Raising a lower bound a few Pauli strings at a time: 10 electrons in 8 orbitals of chloramine with its N–Cl bond stretched to 3.10 Å

Chloramine (ClH₂N, SMILES NCl), with its N–Cl bond stretched from 1.75 to 3.10 Å. Its heavy atoms lie in the xy plane. Bond lengths in Å: N–H3, N–H4 1.02. We keep 10 electrons in 8 atom-centred combinations of RHF/def2-SVP orbitals, and freeze the other 16. They are 1 = sp(N→H3), 2 = s(H3), 3 = sp(N→H4), 4 = s(H4), 5 = pz(Cl), 6 = p(Cl), 7 = p(N→Cl), 8 = p(Cl→N).

We keep only the states in which each of the orbital pairs (1, 2), (3, 4) and (7, 8) holds one up and one down electron. Orbitals 5 and 6 stay full. Each electron is then a qubit, which is 0 in the first orbital of its pair and 1 in the second. Qubits 1, 2 and 3 are the pairs' up electrons, and 4, 5 and 6 their down electrons. Leaving out states can only raise the energy, so a lower bound for these qubits is not one for the whole active space. In Pauli strings, with rounded coefficients in millihartree and without its constant or any very small terms, H is defined as the average of this sum and its image under the exchange of qubits 1 ↔ 4, 2 ↔ 5 and 3 ↔ 6:
−906 X1 − 221 Z1 − 906 X2 − 221 Z2 − 82 X3 + 111 Z3 + 4 X1X2 − 13 X1Z2 − 13 Z1X2 + 83 Z1Z2 + 2 X1X3 − 13 X1Z3 − 13 Z1X3 + 103 Z1Z3 + 19 X1X4 − 29 X1Z4 + 169 Z1Z4 + 5 X1X5 − 18 X1Z5 − 18 Z1X5 + 112 Z1Z5 + 4 X1X6 − 9 X1Z6 − 18 Z1X6 + 134 Z1Z6 + 2 X2X3 − 13 X2Z3 − 13 Z2X3 + 103 Z2Z3 + 19 X2X5 − 29 X2Z5 + 169 Z2Z5 + 4 X2X6 − 9 X2Z6 − 18 Z2X6 + 134 Z2Z6 + 3 X3X6 − 13 X3Z6 + 202 Z3Z6

E₀ is the lowest eigenvalue of this H. Its energy is linear in the moments, the expectation values of Pauli strings. As H is real, we can take the state to be real, so that strings with an odd number of Y's have moment zero. We also average the state over the exchange, so that a string and its image have the same moment. Minimizing ⟨H⟩ over all values of the moments that meet a chosen set of necessary conditions is a semidefinite program, and gives a lower bound (the moment or sum-of-squares hierarchy, or bootstrap).

The conditions that we impose are:
- Box bounds: every moment is within ±1.
- The square O†O has ⟨O†O⟩ ≥ 0 for every real combination O of the operators in a chosen basis, so that their moment matrix ⟨A†B⟩ is positive semidefinite. The basis can hold 1 and any string on one or two qubits, times i if it has an odd number of Y's. Products follow from X² = Y² = Z² = 1, XY = iZ, YZ = iX and ZX = iY. A moment enters the program when it first appears in H or in a condition, so a larger basis can bring new unknowns. So we test a candidate on the known part of its matrix, leaving out the operators whose products with it are new moments.

This H is small enough to diagonalize, so we do that first. To make a trial state, we take the main kets of the exact lowest state, and optimize and round their amplitudes. This trial state, which we don't normalize, gives an upper bound. Its kets give the qubits in order, with Z = 1 on 0 and Z = −1 on 1.
ψ = 50|101000⟩ + 50|011000⟩ + 50|000101⟩ + 50|000011⟩ + 49|111000⟩ + 49|000111⟩ + 47|001000⟩ + 47|000001⟩ + 46|001100⟩ + 46|001010⟩ + 46|100001⟩ + 46|010001⟩ + 44|011100⟩ + 44|101010⟩ + 44|010101⟩ + 44|100011⟩ + 42|001110⟩ + 42|110001⟩ + 34|101100⟩ + 34|011010⟩ + 34|100101⟩ + 34|010011⟩ + 30|111100⟩ + 30|111010⟩ + 30|100111⟩ + 30|010111⟩ + 27|101110⟩ + 27|011110⟩ + 27|110101⟩ + 27|110011⟩ + 21|001001⟩ + 17|101001⟩ + 17|011001⟩ + 17|001101⟩ + 17|001011⟩ + 16|111110⟩ + 16|110111⟩ + 12|111001⟩ + 12|011101⟩ + 12|101011⟩ + 12|001111⟩ + 9|101101⟩ + 9|011011⟩ + 7|000000⟩ + 7|100000⟩ + 7|010000⟩ + 7|110000⟩ + 7|000100⟩ + 7|010100⟩ + 7|000010⟩ + 7|100010⟩ + 7|000110⟩ + 5|100100⟩ + 5|010010⟩ + 5|111101⟩ + 5|111011⟩ + 5|101111⟩ + 5|011111⟩ + 4|110100⟩ + 4|110010⟩ + 4|100110⟩ + 4|010110⟩
Its energy is U ≈ −2073.656. By the gap we mean U minus the lower bound, and by a gain or loss a rise or fall of the lower bound. We also use E₀ to judge our progress and decide when to stop.

We start with these operators in the basis:
Basis: 1, X1, Z1, X2, Z2, X3, Z3, X4, Z4, X5, Z5, X6, Z6
The bound is then −2538.

At each step we look for single operators or small groups that would rule out the current minimizer, and shortlist them, mainly by cheap estimates that use ψ. We try each candidate by solving again, and keep the one that raises the bound most per operator. Those that we show or work through are picked afterwards: the winner, and a sample that favours large gains and violations. Choices are made before rounding, and ties or very near ties are broken arbitrarily. Gains, losses and computed bounds follow from the rounded gaps, so a very small gain or loss shows as zero. Moments, matrix entries, weights and other diagnostics are each rounded from unrounded values, so they can disagree in the last digits, or show as zero when small. Numbers are computed in floating point unless they are called proved. Proved bounds are rounded outwards, and the windows between them come from the printed numbers. By the minimizer we mean the optimal moments, taken near their analytic centre if they aren't unique.

The dual solution is a certificate: it writes ⟨H⟩ as the bound plus nonnegative terms, such as weighted squares. A term's slack is its value in ψ, so the slacks add up to the gap and show where the bound, or ψ, falls short. In a tight certificate, an operator's square can therefore have a large weight only if the operator nearly annihilates ψ. A certificate's split into squares isn't unique, so squares that we quote in different places can come from different splits. In tables, O combines the new operators, and perhaps some already in the basis, so that its square has a negative average at the minimizer.

Step 1. The gap is 464. We try 29 candidates, and show 8.
add | O | ⟨O†O⟩ | in ψ | gain
iY1 | Z1 − 0.7 iY1 − 0.7 Z2 | −0.79 | 0.61 | 206
iY2 | Z2 − 0.7 Z1 − 0.7 iY2 | −0.79 | 0.61 | 206
iY4 | Z4 − 0.7 iY4 − 0.7 Z5 | −0.79 | 0.61 | 206
Z1Z4 | X1 − 0.9 Z1Z4 − 1.4 | −1.3 | 0.78 | 144
X1X6, Y1Y6 | X1X6 − 0.7 X1 − 0.7 Y1Y6 | −0.80 | 1.3 | 42
X2Z5 | Z5 + 0.7 Z2 − 0.7 X2Z5 | −0.67 | 0.47 | 112
Z2Z5 | X2 − 0.9 Z2Z5 − 1.4 | −1.3 | 0.78 | 144
Z3Z6 | X3 − Z3Z6 − 1.4 | −1.5 | 0.29 | 70
We keep iY1. To see why iY1 and Z1 go together, note that iY1|111000⟩ = Z1|011000⟩. These kets have amplitudes 49 and 50 in ψ, so they cancel in iY1 − 0.98 Z1. Its square averages to 0.082 in ψ, against 1.0 for iY1 alone. The new certificate has iY1 in the square of Z1 − 0.96 iY1 + 0.19 Z4 − 0.15 + …, with weight 438, and its cross terms with iY1 supply −838 of the coefficient −906 of ⟨X1⟩ in ⟨H⟩.

If a square averages to −v at the minimizer, forcing it up to zero should raise the bound by about kv²/2, where k is its stiffness. A new operator often gains more than that, since it allows other squares too. One extra solve gives the stiffness of every square: 1/k = gᵀ(∇²Φ)⁻¹g, where g is the gradient of that average with respect to the independent moments, and Φ = −μ Σ log det is the interior-point solver's barrier, summed over the blocks and scalar inequalities, at the central path's point with μ = gap/200. These estimates can be a poor guide, so we leave them out of a step's table, or its set of worked examples, if that has an estimate far above the gap.

Step 2. The gap is 258.1. We try 29 candidates, and show 9.
The off-diagonal moments that lower the minimizer's energy most, relative to ψ, are ⟨X3⟩ = 0.99 (0.42 in ψ; coefficient −82 in ⟨H⟩, counting every term with this moment) and ⟨X2⟩ = 0.978 (0.958 in ψ; coefficient −906 in ⟨H⟩).
The minimizer has ⟨Z2Z6⟩ = −1.00 (−0.06 in ψ) and ⟨X2X3⟩ = 0.93 (0.40 in ψ; coefficient 2 in ⟨H⟩). For O = Z3 + 0.7 Z5 − 0.7 iX2Y3,
⟨O†O⟩ = 1.98 + 1.4⟨Z2Z6⟩ − 1.4⟨X2X3⟩ = 1.98 − 1.40 − 1.30 = −0.72, against 1.3 in ψ.
Adding iX2Y3 would bring in the new moments ⟨Y2Y3⟩ and ⟨Y1X2Y3⟩, and give the enlarged matrix the lowest eigenvalue −0.49, whose eigenvector's square has stiffness 600, which suggests a gain of 72. It gains 57.2.
Other candidates:
add | O | ⟨O†O⟩ | in ψ | gain
iY2 | Z2 − 0.7 iY2 + 0.7 Z6 | −0.79 | 0.55 | 175.0
iY2Z5 | X2 − 0.7 X6 − 0.7 iY2Z5 | −0.70 | 1.2 | 142.3
Z2X5 | Z2 + 0.7 Z5 − 0.7 Z2X5 | −0.67 | 0.47 | 108.1
iZ2Y5 | X5 − 0.7 X3 − 0.7 iZ2Y5 | −0.70 | 1.2 | 142.3
iY2Z6 | X2 − 0.7 iY2Z6 − 0.7 | −0.79 | 0.55 | 30.1
iY3Z6 | X3 − 0.7 X5 − 0.7 iY3Z6 | −0.75 | 0.18 | 56.3
iZ3Y6 | X6 − 0.7 X2 − 0.7 iZ3Y6 | −0.75 | 0.18 | 56.3
Z3Z6 | X3 − Z3Z6 − 1.4 | −1.5 | 0.29 | 70.9
We keep iY2. Note that iY2|111000⟩ = Z2|101000⟩. These kets have amplitudes 49 and 50 in ψ, so they cancel in iY2 − 0.98 Z2. Its square averages to 0.082 in ψ, against 1.0 for iY2 alone. The new certificate has iY2 in the square of Z2 − 0.96 iY2 + 0.19 Z5 − 0.15 + …, with weight 428, and its cross terms with iY2 supply −817 of the coefficient −906 of ⟨X2⟩ in ⟨H⟩.

Step 3. The gap is 83.1. We try 29 candidates, and show 12.
(a) The minimizer has ⟨X3⟩ = 0.98 (0.42 in ψ; coefficient −82 in ⟨H⟩) and ⟨Z3Z6⟩ = −0.94. For O = Z3 − 0.7 iY3 + 0.7 Z6,
⟨O†O⟩ = 1.98 − 1.4⟨X3⟩ + 1.4⟨Z3Z6⟩ = 1.98 − 1.37 − 1.32 = −0.71, against 0.15 in ψ.
Adding iY3 would bring in the new moments ⟨Y1Y3⟩ and ⟨Y2Y3⟩. It gains 58.1.
(b) For O = Z6 + 0.7 Z3 − 0.7 X3Z6,
⟨O†O⟩ = 1.98 + 1.4⟨Z3Z6⟩ − 1.4⟨X3⟩ = 1.98 − 1.32 − 1.37 = −0.71, against 0.15 in ψ.
Adding X3Z6 would bring in 8 new moments. It gains 48.1.
Gains from other candidates: iY6 → 58.1; iY1Z3 and Z1Z3 → 1.6; iY2Z3 and iZ2Y3 → 15.6; iY2Z5 → 1.3; Z2Z5 → 2.7; iY3X4 → 42.7; iY3Z6 → 56.7; iZ3Y6 → 56.7; Z3Z6 → 72.2; iZ4Y6 → 5.5.
We keep Z3Z6. Note that Z3Z6|101000⟩ = −|101000⟩. So this ket of ψ is annihilated by Z3Z6 + 1. Its square averages to 0.22 in ψ, against 1.0 for Z3Z6 alone. The new certificate has Z3Z6 in the square of Z3Z6 + 0.27 Z3 + 0.27 Z6 + 1.14 + …, with weight 72.

Step 4. The gap is 10.86. We try 29 candidates, and show 10.
Terms with most slack, taking at most one from each block: the square of Z1 + Z2 − 0.89 iY1 − 1.52 + … with weight 56 has 3.7.
Off the diagonal, the energy is lowered most by ⟨X3⟩ = 0.52 (0.42 in ψ; coefficient −82 in ⟨H⟩), ⟨X1Z3⟩ = 0.14 (−0.04 in ψ; coefficient −13 in ⟨H⟩) and ⟨X2Z3⟩ = 0.14 (−0.04 in ψ; coefficient −13 in ⟨H⟩).
The minimizer has ⟨X3Z6⟩ = −0.52 (−0.14 in ψ; coefficient −13 in ⟨H⟩), ⟨X2X3⟩ = 0.52, ⟨X2Z3⟩ = 0.14 and ⟨X3X6⟩ = 0.85. For O = iY3X6 − 0.8 Z3 − 0.7 X3 + 0.4 X2,
⟨O†O⟩ = 2.29 − 1.6⟨X3X6⟩ + 1.4⟨X3Z6⟩ − 0.64⟨X2Z3⟩ − 0.56⟨X2X3⟩ = 2.290 − 1.360 − 0.728 − 0.090 − 0.291 = −0.179, against 0.32 in ψ.
Adding iY3X6 would bring in the new moments ⟨Y3Y6⟩, ⟨Y1Y3X6⟩ and ⟨Y2Y3X6⟩, and give eigenvalue −0.25 and stiffness 560, so we expect 18, except that a gain can't exceed the gap. It gains 4.33.
Other candidates:
add | lowest eigenvector of the enlarged matrix | eigenvalue −v | eigenvector's square in ψ | k | kv²/2 | gain
iY3 | 0.6 Z3Z6 − 0.4 Z3 + 0.4 iY3 − 0.3 X6 + … | −0.27 | 0.078 | 400 | 15 | 4.45
iY6 | 0.6 Z3Z6 − 0.4 Z6 + 0.4 iY6 − 0.3 X3 + … | −0.27 | 0.078 | 400 | 15 | 4.45
iY1Z6, Z1Z6 | 0.5 Z1 − 0.5 Z1Z6 − 0.5 iY1 + 0.5 iY1Z6 + … | −0.17 | 0.020 | 370 | 5.3 | 1.72
X2Z3 | 0.6 X2 + 0.6 X2Z3 + 0.3 Z6 − 0.3 + … | −0.24 | 0.059 | 200 | 5.8 | 1.22
iY2Z3, Z2Z3 | 0.5 Z2 + 0.5 Z2Z3 − 0.5 iY2Z3 − 0.5 iY2 + … | −0.20 | 0.018 | 360 | 7.2 | 1.49
iX3Y6 | 0.5 Z6 − 0.5 iX3Y6 + 0.3 X6 − 0.3 X4 + … | −0.25 | 0.054 | 560 | 18 | 4.33
iY3Z6 | 0.6 iY3Z6 − 0.6 X3 + 0.3 Z3 − 0.2 Z6 + … | −0.15 | 0.14 | 910 | 10 | 3.69
Z3X6 | 0.5 Z3 − 0.4 Z3X6 + 0.4 Z6 − 0.5 + … | −0.23 | 0.084 | 430 | 11 | 3.12
iZ3Y6 | 0.6 iZ3Y6 − 0.6 X6 + 0.3 Z6 − 0.2 Z3 + … | −0.15 | 0.14 | 910 | 10 | 3.69
We keep iY3.

Step 5. The gap is 6.41. We try 30 candidates, and show 6.
Terms with most slack: the square of Z1 + Z2 − 0.9 iY1 − 1.07 + … with weight 91 has 2.6.
Off the diagonal, the energy is lowered most by ⟨X1Z3⟩ = 0.10 (−0.04 in ψ; coefficient −13 in ⟨H⟩), ⟨X2Z3⟩ = 0.10 (−0.04 in ψ; coefficient −13 in ⟨H⟩) and ⟨X1X4⟩ = 0.86 (0.94 in ψ; coefficient 19 in ⟨H⟩).
The minimizer has ⟨X2X5⟩ = 0.861 (0.94 in ψ; coefficient 19 in ⟨H⟩) and ⟨X2⟩ = 0.955. For O = iY2 − Z2 − iY2X5 + Z2X5,
⟨O†O⟩ = 4 − 8⟨X2⟩ + 4⟨X2X5⟩ = 4.000 − 7.640 + 3.444 = −0.196, against 0.10 in ψ.
Adding iY2X5 and Z2X5 would bring in 12 new moments, and give eigenvalue −0.051 and stiffness 2500, so we expect 3.3. They gain 1.59, and separately they gain 0.35 and 1.21.
Other candidates:
add | eigenvector | −v | in ψ | k | kv²/2 | gain
iZ1Y4 | 0.8 X4 − 0.5 X5 + 0.2 Z4 − 0.2 iZ1Y4 + … | −0.023 | 0.014 | 3400 | 0.90 | 1.63
Z1Z4 | 0.4 X4 + 0.4 X1 − 0.2 Z1Z4 − 0.8 + … | −0.025 | 0.0041 | 12000 | 3.8 | 1.92
X2Z3 | 0.6 X2 + 0.5 X2Z3 − 0.3 Z3 − 0.3 + … | −0.14 | 0.045 | 160 | 1.6 | 0.72
iZ2Y5 | 0.8 X5 − 0.5 X4 + 0.2 Z5 − 0.2 iZ2Y5 + … | −0.023 | 0.014 | 3400 | 0.90 | 1.63
X5Z6 | 0.6 X5 + 0.5 X5Z6 + 0.3 Z3 − 0.3 + … | −0.14 | 0.042 | 160 | 1.6 | 0.73
We keep Z1Z4. The new certificate has Z1Z4 in the square of Z1 − 0.81 iY1 − 0.23 Z1Z4 − 1.24 + …, with weight 37.

Step 6. The gap is 4.49. We try 29 candidates, and show 7.
Terms with most slack: the square of Z2 − 0.91 iY2 + 0.5 Z1 − 0.77 + … with weight 133 has 2.2.
Off the diagonal, the energy is lowered most by ⟨X3⟩ = 0.441 (0.422 in ψ; coefficient −82 in ⟨H⟩), ⟨X2Z3⟩ = 0.08 (−0.04 in ψ; coefficient −13 in ⟨H⟩) and ⟨X2X5⟩ = 0.86 (0.94 in ψ; coefficient 19 in ⟨H⟩).
The minimizer has ⟨X2Z3⟩ = 0.078 (−0.04 in ψ; coefficient −13 in ⟨H⟩), ⟨X2⟩ = 0.955 and ⟨Z3⟩ = −0.036. For O = X5 − Z6 + X5Z6 − 1,
⟨O†O⟩ = 4 − 4⟨X2Z3⟩ + 4⟨Z3⟩ − 4⟨X2⟩ = 4.00 − 0.31 − 0.14 − 3.82 = −0.27, against 0.19 in ψ.
Adding X5Z6 would bring in 8 new moments, and give eigenvalue −0.11 and stiffness 120, so we expect 0.73. It gains 0.54.
Other candidates:
add | eigenvector | −v | in ψ | k | kv²/2 | gain
X2Z3 | 0.6 X2 + 0.5 X2Z3 − 0.3 Z3 − 0.3 + … | −0.11 | 0.044 | 120 | 0.73 | 0.53
iY2Z3 | 0.7 iY2 − 0.6 Z2 + 0.3 X2 + 0.09 iY2Z3 + … | −0.0075 | 0.0093 | 17000 | 0.48 | 0.80
iY2X5, Z2X5 | 0.5 Z2 − 0.5 Z2X5 − 0.5 iY2 + 0.5 iY2X5 + … | −0.051 | 0.017 | 2500 | 3.3 | 1.50
Z2X5 | 0.7 Z2 − 0.5 iY2 − 0.3 Z2X5 − 0.2 X2 + … | −0.017 | 0.0048 | 11000 | 1.6 | 1.12
iZ2Y5 | 0.7 X5 − 0.5 X4 + 0.2 Z5 − 0.1 iZ2Y5 + … | −0.016 | 0.010 | 4700 | 0.60 | 1.49
Z2Z5 | 0.4 X5 + 0.4 X2 − 0.2 Z2Z5 − 0.8 + … | −0.025 | 0.0041 | 12000 | 3.8 | 1.71
We keep Z2Z5.

Step 7. The gap is 2.781. We try 29 candidates, and show 8.
(a) The minimizer has ⟨Z1Z2Z4Z5⟩ = −0.68 (0.01 in ψ) and ⟨X1⟩ = 0.96. For O = Z1Z4 − 0.8 iZ1Y4 + 0.6 Z2Z5,
⟨O†O⟩ = 2 − 1.6⟨X1⟩ + 1.2⟨Z1Z2Z4Z5⟩ = 2.00 − 1.54 − 0.82 = −0.36, against 0.48 in ψ.
Adding iZ1Y4 would bring in the new moments ⟨Y1Y4⟩, ⟨Z1Y2Y4⟩ and ⟨Z1Y3Y4⟩, and give eigenvalue −0.35 and stiffness 2.1, so we expect 0.13. It gains 0.139.
(b) The minimizer has ⟨X1Z2Z5⟩ = −0.255 (−0.12 in ψ; coefficient 0 in ⟨H⟩), ⟨X2⟩ = 0.958 and ⟨Z2Z5⟩ = −0.12. For O = Z2 + X4Z5 − 0.9 iY2 − 0.8 Z5,
⟨O†O⟩ = 3.45 + 2⟨X1Z2Z5⟩ − 1.8⟨X2⟩ − 1.6⟨Z2Z5⟩ − 1.6⟨X1⟩ = 3.450 − 0.510 − 1.724 + 0.192 − 1.536 = −0.128, against 0.16 in ψ.
Adding X4Z5 would bring in 8 new moments, and give eigenvalue −0.064 and stiffness 47, so we expect 0.10. It gains 0.084.
Gains from other candidates: iY1Z4 → 0.127; X1Z5 → 0.096; X1Z6 → 0.123; X2Z3 → 0.124; iZ2Y5 → 0.139; iZ3Y6 → 0.247.
We keep iZ3Y6. Note that iZ3Y6|101000⟩ = X6|101000⟩. So this ket of ψ is annihilated by iZ3Y6 − X6. Its square averages to 0.22 in ψ, against 1.0 for iZ3Y6 alone. The new certificate has iZ3Y6 in the square of iZ3Y6 − 0.89 X6 + 0.79 Z6 + 0.73 Z3 + …, with weight 24.

Step 8. The gap is 2.534. We try 37 candidates, and show 10.
Terms with most slack: the square of Z1 + Z2 − 0.9 iY1 − 0.9 iY2 + … with weight 170 has 1.3.
Off the diagonal, the energy is lowered most by ⟨X3⟩ = 0.452 (0.422 in ψ; coefficient −82 in ⟨H⟩), ⟨X1Z3⟩ = 0.00 (−0.04 in ψ; coefficient −13 in ⟨H⟩), ⟨X2Z3⟩ = 0.00 (−0.04 in ψ; coefficient −13 in ⟨H⟩) and ⟨X1⟩ = 0.95872 (0.95843 in ψ; coefficient −906 in ⟨H⟩).
add | eigenvector | −v | in ψ | k | kv²/2 | gain
iY1Z3, Z1Z3 | 0.5 Z1 − 0.5 iY1 + 0.5 Z1Z3 − 0.4 iY1Z3 + … | −0.035 | 0.0094 | 470 | 0.29 | 0.262
iZ1Y4 | 0.7 Z1Z4 − 0.5 iZ1Y4 + 0.5 Z2Z5 + 0.1 X4 + … | −0.34 | 0.25 | 0.56 | 0.032 | 0.059
Z1Z5 | 0.4 X1 + 0.3 X5 − 0.06 Z1Z5 − 0.7 + … | −0.0028 | 0.0026 | 38000 | 0.15 | 0.121
iY1Z6 | 0.5 X1 + 0.5 iY1 − 0.4 Z1 − 0.05 iY1Z6 + … | −0.0019 | 0.0092 | 4400 | 0.008 | 0.213
iY2Z3 | 0.6 iY2 − 0.6 Z2 + 0.4 X2 + 0.04 iY2Z3 + … | −0.0013 | 0.0047 | 20000 | 0.017 | 0.203
iY2Z3, Z2Z3 | 0.5 Z2 − 0.5 iY2 + 0.5 Z2Z3 − 0.4 iY2Z3 + … | −0.035 | 0.0094 | 470 | 0.29 | 0.262
iZ2Y5 | 0.7 Z2Z5 − 0.5 iZ2Y5 + 0.5 Z1Z4 + 0.1 X5 + … | −0.34 | 0.25 | 0.56 | 0.032 | 0.059
iY2Z6 | 0.5 X2 + 0.5 iY2 − 0.4 Z2 − 0.05 iY2Z6 + … | −0.0019 | 0.0092 | 4400 | 0.008 | 0.213
iX3Y6 | 0.5 iX3Y6 − 0.4 X1 − 0.4 X2 + 0.4 X4 + … | −0.030 | 0.0067 | 290 | 0.13 | 0.146
X5Z6 | 0.6 X5 + 0.4 X5Z6 + 0.3 Z3 − 0.4 + … | −0.032 | 0.022 | 310 | 0.16 | 0.141
We keep iY1Z6.

Step 9. The gap is 2.321. We try 30 candidates, and show 7.
add | eigenvector | −v | in ψ | k | kv²/2 | gain
iZ1Y4 | 0.7 Z1Z4 − 0.5 iZ1Y4 + 0.5 Z2Z5 + 0.1 X4 + … | −0.36 | 0.26 | 0.71 | 0.046 | 0.060
X2Z3 | 0.7 X2 + 0.4 X2Z3 + 0.3 Z3Z6 − 0.3 + … | −0.025 | 0.022 | 280 | 0.088 | 0.084
iY2Z3, Z2Z3 | 0.5 Z2 − 0.5 iY2 + 0.5 Z2Z3 − 0.4 iY2Z3 + … | −0.029 | 0.0091 | 390 | 0.16 | 0.206
Z2X5 | 0.7 Z2 − 0.3 iY2 − 0.3 Z2X5 − 0.4 + … | −0.0012 | 0.0029 | 310000 | 0.22 | 0.075
iZ2Y5 | 0.7 Z2Z5 − 0.5 iZ2Y5 + 0.5 Z1Z4 + 0.1 X5 + … | −0.36 | 0.26 | 0.71 | 0.046 | 0.077
X2Z6 | 0.7 X2 − 0.4 X2Z6 + 0.2 Z6 − 0.4 + … | −0.024 | 0.023 | 300 | 0.086 | 0.086
iY2Z6 | 0.6 iY2 − 0.6 Z2 + 0.4 X2 − 0.04 iY2Z6 + … | −0.0012 | 0.016 | 1200 | 0.001 | 0.175
We keep iY2Z6.

Step 10. The gap is 2.146. We try 29 candidates, and show 8.
add | eigenvector | −v | in ψ | k | kv²/2 | gain
iY6 | 0.4 iY6 + 0.4 iY1 + 0.4 iY2 − 0.4 Z1 + … | −0.038 | 0.010 | 110 | 0.079 | 0.288
iZ1Y4 | 0.7 Z1Z4 − 0.5 iZ1Y4 + 0.4 Z2Z5 + 0.1 X4 + … | −0.29 | 0.22 | 0.84 | 0.035 | 0.063
X1Z5 | 0.6 Z2 − 0.5 iY2 + 0.5 X1Z5 − 0.3 Z5 + … | −0.059 | 0.034 | 25 | 0.044 | 0.043
iY1X5, Z1X5 | 0.6 Z1X5 − 0.6 iY1X5 − 0.4 Z1 + 0.3 iY1 + … | −0.040 | 0.010 | 110 | 0.088 | 0.055
iX1Y6 | 0.6 Z1 − 0.5 iY1 + 0.4 Z6 − 0.2 iX1Y6 + … | −0.012 | 0.0091 | 520 | 0.037 | 0.070
iY2Z5 | 0.7 Z2Z5 − 0.5 iY2Z5 + 0.4 Z1Z4 − 0.1 Z5 + … | −0.28 | 0.22 | 0.84 | 0.033 | 0.060
iZ2Y5 | 0.7 Z2Z5 − 0.5 iZ2Y5 + 0.4 Z1Z4 + 0.1 X5 + … | −0.29 | 0.22 | 0.84 | 0.035 | 0.063
Z3X4 | 0.6 Z1 − 0.6 iY1 − 0.5 Z3X4 + 0.2 Z3 + … | −0.038 | 0.017 | 9.0 | 0.006 | 0.012
We keep iY6.

Step 11. The gap is 1.858. We try 29 candidates, and show 10.
Terms with most slack: the square of Z1 + Z2 − 0.94 iY1 − 0.94 iY2 + … with weight 199 has 0.98.
add | eigenvector | −v | in ψ | k | kv²/2 | gain
iZ1Y4 | 0.7 Z1Z4 − 0.6 iZ1Y4 + 0.4 Z2Z5 − 0.09 iY1 + … | −0.20 | 0.16 | 1.0 | 0.020 | 0.057
iX1Y6, iX2Y6 | 0.6 X6 − 0.6 iZ3Y6 − 0.3 Z6 + 0.3 iY6 + … | −0.0015 | 0.0033 | 37000 | 0.042 | 0.174
X2X4 | 0.7 X2X4 − 0.4 X2 − 0.4 X4 − 0.3 Z1Z4 + … | −0.057 | 0.077 | 7.2 | 0.012 | 0.023
X2Z4 | 0.6 Z1 − 0.5 iY1 + 0.5 X2Z4 − 0.3 Z4 + … | −0.044 | 0.022 | 29 | 0.028 | 0.026
iY2X4 | 0.8 iY2 − 0.6 Z2 − 0.2 iY2X4 + 0.1 X2 + … | −0.0026 | 0.0035 | 4300 | 0.015 | 0.009
iY2Z5 | 0.7 Z2Z5 − 0.6 iY2Z5 + 0.4 Z1Z4 − 0.1 Z5 + … | −0.20 | 0.17 | 1.0 | 0.020 | 0.056
Z2X5 | 0.6 Z2X5 + 0.4 iY3 − 0.4 Z2 − 0.4 iY6 + … | −0.015 | 0.010 | 28 | 0.003 | 0.058
iZ2Y5 | 0.7 Z2Z5 − 0.6 iZ2Y5 + 0.4 Z1Z4 − 0.09 iY2 + … | −0.20 | 0.16 | 1.0 | 0.020 | 0.057
iX2Y6 | 0.6 X6 − 0.6 iZ3Y6 − 0.3 Z6 − 0.1 iX2Y6 + … | −0.00066 | 0.0023 | 47000 | 0.010 | 0.070
X4Z5 | 0.6 Z2 − 0.5 iY2 + 0.5 X4Z5 − 0.3 Z5 + … | −0.047 | 0.023 | 26 | 0.029 | 0.026
We keep iX1Y6 and iX2Y6.

Step 12. The gap is 1.684. We try 30 candidates, and show 8.
add | eigenvector | −v | in ψ | k | kv²/2 | gain
X1X2 | 0.6 X1X2 − 0.4 Z1Z4 − 0.4 Z2Z5 − 0.3 X1 + … | −0.13 | 0.29 | 3.9 | 0.033 | 0.075
iY1Z4 | 0.7 Z1Z4 − 0.5 iY1Z4 + 0.5 Z2Z5 + 0.1 X1 + … | −0.35 | 0.26 | 1.8 | 0.11 | 0.120
iZ1Y4 | 0.7 Z1Z4 − 0.5 iZ1Y4 + 0.5 Z2Z5 + 0.1 X4 + … | −0.36 | 0.26 | 1.8 | 0.12 | 0.103
Z1X5, Y4Y5, Z4Z5 | 0.5 Z1Z4 + 0.4 Z2Z5 − 0.4 Z1X5 + 0.3 Z4Z5 + … | −0.048 | 0.37 | 3.9 | 0.004 | 0.092
iY2X4, Z2X4 | 0.7 Z2X4 − 0.6 iY2X4 − 0.4 Z2 + 0.3 iY2 + … | −0.046 | 0.012 | 210 | 0.22 | 0.109
iY2Z5 | 0.7 Z2Z5 − 0.5 iY2Z5 + 0.5 Z1Z4 + 0.1 X2 + … | −0.35 | 0.26 | 1.8 | 0.11 | 0.120
iZ2Y5 | 0.7 Z2Z5 − 0.5 iZ2Y5 + 0.5 Z1Z4 + 0.1 X5 + … | −0.36 | 0.26 | 1.8 | 0.12 | 0.103
iY4Z6, Z4Z6 | 0.6 X1 − 0.5 Z4Z6 + 0.5 iY4Z6 − 0.3 X4 + … | −0.050 | 0.021 | 7.1 | 0.009 | 0.031
We keep iY1Z4.

Step 13. The gap is 1.564. We try 29 candidates, and show 6.
add | eigenvector | −v | in ψ | k | kv²/2 | gain
iZ1Y3 | 0.5 X1 + 0.4 Z3 + 0.4 Z6 − 0.05 iZ1Y3 + … | −0.0015 | 0.0046 | 8100 | 0.009 | 0.019
X1X4 | 0.5 X4 − 0.5 X1X4 + 0.5 X1 − 0.5 + … | −0.0057 | 0.00044 | 7000 | 0.11 | 0.056
iY1X4 | 0.8 iY1 − 0.6 Z1 − 0.2 iY1X4 − 0.1 Z4 + … | −0.0012 | 0.00074 | 77000 | 0.055 | 0.052
Z2X5, Z3X5 | 0.6 Z2 − 0.5 Z2X5 + 0.5 Z3 − 0.4 Z3X5 + … | −0.083 | 0.021 | 3.1 | 0.011 | 0.061
iY3Z4 | 0.4 iY1 + 0.4 X4 − 0.4 Z1Z4 − 0.05 iY3Z4 + … | −0.0018 | 0.0032 | 7300 | 0.012 | 0.019
Z3X5 | 0.6 Z2 − 0.5 iY2 − 0.5 Z3X5 + 0.2 Z3 + … | −0.044 | 0.018 | 8.8 | 0.009 | 0.014
We keep X1X4. Note that X1X4|111000⟩ = X4|011000⟩. These kets have amplitudes 49 and 50 in ψ, so they cancel in X1X4 − 0.98 X4. Its square averages to 0.082 in ψ, against 1.0 for X1X4 alone. The new certificate has X1X4 in the square of Z1 − 0.95 iY1 + 0.62 X4 − 0.45 X1X4 − 0.8 + …, with weight 12, and its cross terms with X1X4 supply 8.6 of the coefficient 19 of ⟨X1X4⟩ in ⟨H⟩.

Step 14. The gap is 1.508. We try 29 candidates, and show 7.
add | eigenvector | −v | in ψ | k | kv²/2 | gain
iX1Y2, X1Z2 | 0.6 X1Z2 − 0.6 iX1Y2 − 0.3 Z2 + 0.3 iY2 + … | −0.011 | 0.0026 | 660 | 0.040 | 0.048
iY1X5, Z1X5 | 0.5 Z1X5 − 0.5 iY1X5 + 0.5 iY1 − 0.5 Z1 + … | −0.012 | 0.0022 | 800 | 0.058 | 0.038
iY2X4, Z2X4 | 0.6 Z2X4 − 0.6 iY2X4 − 0.4 Z2 + 0.4 iY2 + … | −0.014 | 0.0029 | 680 | 0.067 | 0.041
iY2Z5 | 0.6 Z2Z5 + 0.5 X1X4 − 0.5 iY2Z5 − 0.3 + … | −0.062 | 0.012 | 30 | 0.058 | 0.059
iZ2Y5 | 0.6 Z2Z5 − 0.5 iZ2Y5 + 0.5 X1X4 − 0.2 + … | −0.065 | 0.012 | 29 | 0.061 | 0.041
Z3X5 | 0.6 Z2 − 0.5 iY2 − 0.5 Z3X5 + 0.2 Z3 + … | −0.044 | 0.018 | 8.7 | 0.008 | 0.013
X4X5 | 0.6 X4X5 − 0.5 X1X4 − 0.4 X4 + 0.3 X1 + … | −0.016 | 0.0089 | 170 | 0.022 | 0.020
We keep iY2Z5. The new certificate has iY2Z5 in the square of Z2 − 0.99 iY2 + 0.21 Z5 + 0.11 iY2Z5 + …, with weight 120.

Step 15. The gap is 1.449. We try 30 candidates, and show 6.
add | eigenvector | −v | in ψ | k | kv²/2 | gain
iX1Y3 | 0.5 iY3 − 0.5 iY6 + 0.5 iX1Y6 − 0.5 iX1Y3 + … | −0.020 | 0.0036 | 22 | 0.004 | 0.004
Z1Z6 | 0.4 iY1Z6 − 0.4 Z1Z6 + 0.4 Z1 − 0.3 Z3 + … | −0.0064 | 0.0054 | 49 | 0.001 | 0.007
X2X5 | 0.5 X5 − 0.5 X2X5 + 0.5 X2 − 0.5 + … | −0.0062 | 0.00043 | 9000 | 0.17 | 0.070
iY2X5 | 0.8 iY2 − 0.5 Z2 − 0.3 iY2X5 − 0.1 Z5 + … | −0.0013 | 0.00078 | 88000 | 0.074 | 0.066
Z2Z6, Z3Z5, iZ5Y6 | 0.5 Z2Z6 + 0.5 Z2Z5 − 0.5 iY2Z6 − 0.5 iY2Z5 + … | −0.012 | 0.0038 | 12 | 0.001 | 0.052
iY3Z6 | 0.5 iY3Z6 + 0.4 iY1 − 0.4 X3 − 0.4 Z1 + … | −0.015 | 0.0015 | 44 | 0.005 | 0.031
We keep X2X5.

With 16 operators added, the bound is −2075.035 and the gap is 1.379. We stop here, because little is left to gain in this way.

Putting every allowed operator into the basis would leave a gap of 0.983.

The sum-of-squares certificate for the conditions that we chose, rounded to rational numbers and verified in exact arithmetic, proves E₀ ≥ −2075.036. These are some of its main squares:
weight | operator | slack
437 | Z2 − 0.99 iY2 + 0.18 Z5 − 0.17 X2 + … | 0.50
435 | Z1 − 0.99 iY1 + 0.18 Z4 − 0.17 X1 + … | 0.45
48 | X6 − 0.94 iZ3Y6 − 0.45 Z6 − 0.45 + … | 0.18
28 | Z3 + 0.98 Z6 + 0.59 Z3Z6 + 0.8 + … | 0.13
6.2 | X4 + 0.75 X1 − 0.61 Z1Z4 − 1.18 + … | 0.04
6.1 | X5 + 0.75 X2 − 0.61 Z2Z5 − 1.22 + … | 0.04

With the trial state, we have proved −2075.036 ≤ E₀ ≤ −2073.656, a window of 1.380. Our earlier diagonalization gave E₀ ≈ −2074.640, so the lower bound is off by 0.396 and the upper by 0.984.